7 repelling beads joined by 8 springs

Classical beads a to g move in a plane. Each of the springs ab, ad, bc, be, cd, de, dg, ef has the energy r²/2, and each of the 21 pairs of beads adds −ln r, r being their distance. Springs can cross. Enclose the lowest energy E₀.

Bounds are rounded outwards (lower ones down, upper ones up), the best c down, and energies in other dimensions up. Unless stated otherwise, gaps come from the printed bounds.

For any w > 0, −ln r ≥ m(w) − wr²/2 with m = (1 + ln w)/2, and equality at w = 1/r². Giving each pair a weight w leaves Σ m(w) plus a quadratic form in the positions, with the matrix Ω = L − L(w), where L is the springs' graph Laplacian and L(w) that of the weights. So Ω ⪰ 0 proves E₀ ≥ Σ m(w).

Equal weights. The degrees are 2, 3, 2, 4, 3, 1, 1, and det(λ − L) = λ(λ − 1)(λ − 2)(λ − 3)(λ³ − 10λ² + 27λ − 14). Its lowest nonzero root, 0.6766, must cover the eigenvalue 7w of L(w), so w = 0.09665 (rounded down) and E₀ ≥ −14.04.

Paths. There are 8, 9, 4 pairs at graph distances D = 1, 2, 3. Try w = c/D². By Cauchy–Schwarz a pair's r² is at most D times the sum of r² along a shortest path, so it loads each spring there by c/D, shared equally among such paths. The loads, divided by c, are
de: 1 + (10/3)/2 + (7/3)/3 = 3.4444
dg: 1 + 3/2 + 2/3 = 3.1667
ef: 1 + 2/2 + 3/3 = 3
be: 1 + (7/3)/2 + (4/3)/3 = 2.6111
ad cd: 1 + (7/3)/2 + (5/6)/3 = 2.4444
ab bc: 1 + (4/3)/2 + (5/6)/3 = 1.9444
Loads up to 1 keep Ω ⪰ 0, so c ≈ 0.2903. The unrounded c gives m ≈ −0.1184, −0.8115, −1.2170 and E₀ ≥ −13.12. Testing Ω directly allows c = 0.383, for −10.21.

Free weights. E is convex in the Gram matrix of the beads, so its minimum in 6 dimensions is easy to find, and its unrounded distances give the best w, here rounded down.
pairs | D | r | w | m | r in 2D
ab bc | 1 | 1.337 | 0.559 | 0.2092 | 1.41
ad cd | 1 | 1.469 | 0.463 | 0.1150 | 1.21
be | 1 | 1.551 | 0.415 | 0.0603 | 1.10
de | 1 | 2.024 | 0.244 | −0.2053 | 2.46
dg | 1 | 1.857 | 0.289 | −0.1207 | 1.91
ef | 1 | 1.777 | 0.316 | −0.0760 | 1.79
ac | 2 | 1.784 | 0.314 | −0.0792 | 2.21
ae ce | 2 | 2.394 | 0.174 | −0.3743 | 2.26
ag cg | 2 | 2.956 | 0.114 | −0.5858 | 2.64
bd | 2 | 1.686 | 0.351 | −0.0235 | 1.36
bf | 2 | 3.183 | 0.0987 | −0.6578 | 2.89
df | 2 | 3.742 | 0.0714 | −0.8197 | 4.25
eg | 2 | 3.649 | 0.075 | −0.7951 | 4.37
af cf | 3 | 4.078 | 0.0601 | −0.9059 | 3.92
bg | 3 | 3.533 | 0.0801 | −0.7622 | 3.27
fg | 3 | 5.148 | 0.0377 | −1.1390 | 6.16
Ω has the diagonal 0.316, 0.937, 0.316, 2.119, 1.602, 0.356, 0.29, and exact elimination finds only the positive pivots 0.316, 0.322, 0.004, 0.700, 0.02, 0.0006. So E₀ ≥ −7.71. Weights of 14 digits (0.02 s) give −7.69, and with the best of 150 descents in 2D,
−7.69 ≤ E₀ ≤ −7.18.

Relative to the spring energy, which the virial theorem fixes at 10.5, the gap is 65% with equal weights, 57% with paths, 29% with the best c and 4.9% with free weights. The relaxed optimum spans 3 dimensions (numerically), with Σx² = 16.5, 5.62, 1.59 along its principal axes. The trial has Σx² = 22.8, 2.45. Of the gap, from unrounded values, 11.8% is the quadratic form Ω, and the tangents lose 88.2%, led by the rows of be (19.2%), ad (13.4%) and ac (10.6%). The best energies found in 1D (−5.36) and in 3D (−7.68) obey the same bound.